Gap of a valence-bond solid of spins 5/2 and 4

An infinite chain repeats the sites A, B, C, of spins 5/2, 5/2, 4. H = Σhᵢ has P(5) on AB, 3P(7/2) + 3P(9/2) + 3P(11/2) + 3P(13/2) on BC and 3P(7/2) + 3P(9/2) + 3P(11/2) + 3P(13/2) on CA, where P(J) projects two neighbours on total spin J. Bound the bulk gap Δ.

All bounds are rounded outwards (lower ones down, upper ones up). The percentage width comes from the printed bounds, as does the percentage after “at least”, which is rounded down.

The ground state Ω has n = 1, 4, 4 spin-½ singlets on AB, BC, CA, which caps J at 4, 5/2, 5/2, and is unique by the AKLT argument. With x = Sᵢ·Sᵢ₊₁:
AB: J = 0, 1, 2, 3, 4, 5 has x = −35/4, −31/4, −23/4, −11/4, 5/4, 25/4
BC, CA: J = 3/2, 5/2, 7/2, 9/2, 11/2, 13/2 has x = −25/2, −10, −13/2, −2, 7/2, 10, so h = −(2x + 25)(x + 10)(8x³ − 110x² + 391x − 1414)/151200

Upper bounds. The single mode ΣuᵢSᵢᶻΩ is orthogonal to Ω. Sᵢᶻ raises a bond's total spin J by at most 1, so the bond costs K|uᵢ − uᵢ₊₁|², with K the product of the top J's probability, the mean squared matrix element and the first penalty. Correlations are ⟨SᵢᶻSⱼᶻ⟩ = (Sᵢ+1)(Sⱼ+1)/3 times −n/(n+2) for each bond between.
bond | J: probability | squared element | K | −n/(n+2)
AB | 0: 1/15, 1: 14/75, 2: 4/15, 3: 7/25, 4: 1/5 | 4 → 5: 55/108 | 11/108 | −1/3
BC | 3/2: 2/3, 5/2: 1/3 | 5/2 → 7/2: 110/63 | 110/63 | −2/3
CA | 3/2: 2/3, 5/2: 1/3 | 5/2 → 7/2: 110/63 | 110/63 | −2/3
For uᵢ = (−1)ⁱ a cell has energy 2717/189 and squared norm 1151/23, so Δ ≤ 0.288. Multiplying uᵢ by 3, 3, −2 on A, B, C changes these to 451/63 and 859/23, so Δ ≤ 0.192. Optimizing a plane wave that alters Ω's matrix-product tensors on 1, 2 sites (33, 181 parameters, 0.1 s) gives Δ ≤ 0.192, 0.146 at a phase per cell of π. On 1 site, waves with Sᶻ = 0, 1, 2 give 0.192, 0.192, 0.711.

On three sites the penalized spins of the two bonds overlap by 6j symbols. The lowest sectors of h₁ + h₂ with several states in which both bonds can be penalized:
sites | total spin | bond spins | overlaps | least nonzero level
ABC | 2 | 5 × 7/2,9/2 | [[√35/21,√7/42]] | (E − 3)(4E² − 16E + 11) = 0, E = (4 − √5)/2
ABC | 3 | 5 × 7/2,9/2,11/2 | [[2√26/21,5√286/462,1/√924]] | (E − 3)²(196E² − 784E + 429) = 0, E = (28 − √355)/14
ABC | 4 | 5 × 7/2,9/2,11/2,13/2 | [[10√2002/693,5√10010/1386,5√3003/2574,√286/1287]] | (E − 3)³(108E² − 432E + 143) = 0, E = (36 − 17√3)/18
ABC | 5 | 5 × 7/2,9/2,11/2,13/2 | [[5√1001/231,5√55/66,5√429/429,1/√429]] | (E − 3)³(28E² − 112E + 13) = 0, E = (28 − 3√77)/14
BCA | 1 | 7/2 × 7/2 | [[10/21]] | 11/7
BCA | 2 | 7/2,9/2 × 7/2,9/2 | [[2/3,4√5/21], [4√5/21,5/42]] | (98E² − 357E + 99)(98E² − 819E + 1485) = 0, E = (51 − 3√201)/28
BCA | 3 | 7/2,9/2,11/2 × 7/2,9/2,11/2 | [[1/21,46√11/231,√6006/231], [46√11/231,191/462,√546/231], [√6006/231,√546/231,1/66]] | (E − 6)(196E² − 868E + 825)(196E² − 1484E + 2673) = 0, E = (31 − 2√34)/14
BCA | 4 | 7/2,9/2,11/2,13/2 × 7/2,9/2,11/2,13/2 | [[−283/495,334√5/3465,131√6/495,8√7/99], [334√5/3465,907/1386,31√30/495,√35/99], [131√6/495,31√30/495,391/4290,2√42/1287], [8√7/99,√35/99,2√42/1287,1/1287]] | (E − 6)²(588E² − 3220E + 4367)(588E² − 3836E + 6215) = 0, E = (115 − 2√31)/42
CAB has the same least levels as ABC.
Over all sectors, listed or not, the nonzero levels are at least 0.1196 on ABC and CAB; 0.3024 on BCA. As H² ≥ Σ(hᵢ + hᵢ₊₁)² − Σhᵢ², and h² is at most its largest weight times h, H² ≥ γH holds with γ, set by BC, equal to 0.1196 + 0.3024 − 3, which is not positive.

Lower bounds. Let εₘ be the least nonzero level of m consecutive terms with open ends. Terms more than 1 apart commute, so their products are ≥ 0, and ‖h‖ ≤ 3. Squaring the block and adding its translates, as Knabe did, then gives Δ ≥ (mεₘ − 3)/(m − 1), which no length below makes positive. More flexibly, a semidefinite program makes Σᵢⱼhᵢhⱼ/(m − |i − j|) − γΣhᵢ/m + Y⊗1 − 1⊗Y ≥ 0 on the block, where Y acts on the excited states of m − 1 terms, within each total spin. Over all translates Y cancels and only distant products are missing, so H² ≥ γH and Δ ≥ γ.
m | largest matrix | εₘ ≥ | its total spin and sites | unknowns in Y | γ | seconds
2 | 6 | 0.1196 | 5, ABC | 9 | fails (≈ −1.6) | 0.09
3 | 33 | 0.1074 | 2, CABC | 222 | fails (≈ −0.12) | 0.5
4 | 176 | 0.1446 | 5, ABCAB | 7163 | 0.0994 | 81

What mattered at m = 4. Each version of that inequality is limited by a worst block state (uncertified), whose products at distance 0, 1, … add up to about the best γ, in units of its energy. With Y = 0 it has 20, 30, 30, 20% of its energy on successive terms (averaged over degenerate states), whereas Y forces equal shares, on average over where the block starts.
version | % of its energy in the leading parts of h | products by distance | γ
Y = 0 | BC(7/2): 36, CA(7/2): 36, AB(5): 11, BC(9/2): 8, the rest: 9 | 2.782, −3.520, 0.287, 0.004 | none
no products beyond distance 1 | AB(5): 31, BC(7/2): 25, CA(7/2): 25, BC(9/2): 9, the rest: 10 | 2.378, −2.787 | none
full | AB(5): 46.9, BC(7/2): 22.5, CA(7/2): 22.5, BC(9/2): 4.0, the rest: 4.1 | 2.0619, −2.2119, 0.2398, 0.0096 | 0.0994

So 0.0994 ≤ Δ ≤ 0.146, a width of 32% of the upper bound. The bound from the best explicit u above is too high by at least 31%.